Coupled CH₃ tops in isobutyryl fluoride

In isobutyryl fluoride (SMILES CC(C)C(=O)F), with the dihedral O–C–C–H near 120°, top 1 is a CH₃ on C and top 2 a CH₃ on C, with top 1 nearer to the F atom. Let φᵢ be top i's angle from the potential's minimum, right-handed about the bond that points out to it. With pᵢ = −i∂/∂φᵢ, yᵢ = 1 − cos 3φᵢ and sᵢ = sin 3φᵢ, the model on the torus is, in cm⁻¹,

H = 5.37p₁² + 5.4p₂² − 0.07p₁p₂ + 572y₁ + 546y₂ + 62y₁y₂ − 72s₁s₂.

The potential was fitted to MP2/def2-TZVP energies of relaxed structures (rms error 10 cm⁻¹), and the kinetic terms come from the moments of inertia; the rounded numbers define H. Each pᵢ is conserved modulo 3. Let E(σ₁,σ₂) be the lowest level with pᵢ ≡ σᵢ, and bound E(0,0), E(1,0), E(0,1), E(1,1) and E(1,−1) well enough to order them. All claims are about this model, not about experiment.

Bounds, including derived ones and the separated tops' levels, are rounded outwards (lower ones down, upper ones up), unless marked ≈. The percentage comes from the printed numbers.

First separate the tops, using −0.07p₁p₂ ≥ −0.035(p₁² + p₂²), 62y₁y₂ ≥ 0 and −72s₁s₂ ≥ −36(s₁² + s₂²). Then H ≥ h₁ + h₂, with h₁ = 5.335p₁² + 572y₁ − 36s₁² and h₂ = 5.365p₂² + 546y₂ − 36s₂². Plane waves with a bounded tail give their two lowest levels from below: h₁ has 107.669 and 318.745 for σ = 0, and 107.669 and 318.744 for σ = ±1; h₂ has 105.13 and 311.197 for σ = 0, and 105.13 and 311.196 for σ = ±1. The sum of the two tops' lowest levels bounds a sector's lowest level. The smaller sum with one top excited, β, bounds its next level.

sector | separable bound | β
(0,0) | 212.799 | 418.866
(1,0) | 212.799 | 418.866
(0,1) | 212.799 | 418.865
(1,1) | 212.799 | 418.865
(1,−1) | 212.799 | 418.865

Against the upper bound E(0,0) ≤ 226.872148 found below, this is 14.1 too low (6.2% of E(0,0), in 400 ms), whereas the product state closest to the last Ritz vector below gives E(0,0) ≤ 227.20, 0.33 higher. Switching on one coupling at a time (uncertified), −0.07p₁p₂ moves the level by −0.0012 and leaves a slack of 0.72; 62y₁y₂ moves the level by 0.67 and leaves a slack of 0.67; −72s₁s₂ moves the level by −0.37 and leaves a slack of 13.

In waves with pᵢ = σᵢ + 3kᵢ, the diagonal is the kinetic energy plus 1180, and the elements for a step in (p₁, p₂) are −317 for ±(3, 0), −304 for ±(0, 3), 33.5 for ±(3, 3) and −2.5 for ±(3, −3). Keep |kᵢ| ≤ M. The Ritz vector's mean and variance, evaluated exactly, go into Temple's inequality with β. In the table it first beats the separable bound at M = 3, where it is 228.76 − 2046.3/(418.866 − 228.76) ≈ 218.0 for E(0,0). Differences between sectors are taken before the levels' bounds are rounded.

M | E(0,0) | E(1,0) − E(0,0) | E(0,1) − E(0,0) | E(1,1) − E(1,−1) | time
1 | [−1619, 380] | [−2244, 2003] | [−2242, 2003] | [−2560, 2568] | 20 ms
2 | [155, 249] | [−97, 96] | [−97, 96] | [−104, 104] | 30 ms
3 | [217, 229] | [−12, 12] | [−12, 12] | [−14, 14] | 40 ms
4 | [226.28, 226.96] | [−0.9, 0.7] | [−0.9, 0.7] | [−1.1, 1.1] | 60 ms
5 | [226.852, 226.875] | [−0.031, 0.023] | [−0.028, 0.022] | [−0.039, 0.039] | 90 ms
6 | [226.87180, 226.87218] | [−0.00060, 0.00040] | [−0.00052, 0.00040] | [−0.0008, 0.0008] | 100 ms
7 | [226.872143, 226.872148] | [0, 1.2×10⁻⁵] | [0.63×10⁻⁵, 1.63×10⁻⁵] | [−10×10⁻⁶, 10×10⁻⁶] | 200 ms
8 | [226.872147, 226.872148] | [7.660×10⁻⁶, 7.740×10⁻⁶] | [1.2252×10⁻⁵, 1.2320×10⁻⁵] | [−8×10⁻⁸, 8×10⁻⁸] | 200 ms
9 | [226.872147, 226.872148] | [7.7130×10⁻⁶, 7.7135×10⁻⁶] | [1.2293×10⁻⁵, 1.2294×10⁻⁵] | [−3.5×10⁻¹⁰, 3.5×10⁻¹⁰] | 300 ms
10 | [226.872147, 226.872148] | [7.7133×10⁻⁶, 7.7134×10⁻⁶] | [1.2293×10⁻⁵, 1.2294×10⁻⁵] | [−1.5×10⁻¹², 0.9×10⁻¹²] | 300 ms
11 | [226.872147, 226.872148] | [7.7133×10⁻⁶, 7.7134×10⁻⁶] | [1.2293×10⁻⁵, 1.2294×10⁻⁵] | [−3.124×10⁻¹³, −3.072×10⁻¹³] | 400 ms
12 | [226.872147, 226.872148] | [7.7133×10⁻⁶, 7.7134×10⁻⁶] | [1.2293×10⁻⁵, 1.2294×10⁻⁵] | [−3.0982×10⁻¹³, −3.0981×10⁻¹³] | 700 ms

The sign of E(1,0) − E(0,0) is fixed at M = 8, the sign of E(0,1) − E(0,0) is fixed at M = 7 and the sign of E(1,1) − E(1,−1) is fixed at M = 11. The last row's bounds also put E(0,1) − E(1,0) in [4.5802×10⁻⁶, 4.5803×10⁻⁶] and E(1,1) − E(0,1) in [7.7133×10⁻⁶, 7.7134×10⁻⁶], so the order in isobutyryl fluoride is E(0,0) < E(1,0) < E(0,1) < E(1,1) < E(1,−1). The splitting E(1,0) − E(0,0) is 231.23 to 231.25 kHz. For independent tops the splittings would add; here the mean of E(1,±1) departs from that by an amount in [9.39×10⁻¹³, 9.40×10⁻¹³]. Alone, and uncertified, −0.07p₁p₂ would make E(1,1) − E(1,−1) equal to −2.0×10⁻¹³, and −72s₁s₂ to 1.4×10⁻¹⁴.

Gaps and ratios use the printed bounds unless stated. Intermediate decimals and uncertified values are each rounded from full precision. The conclusions use the row M = 12.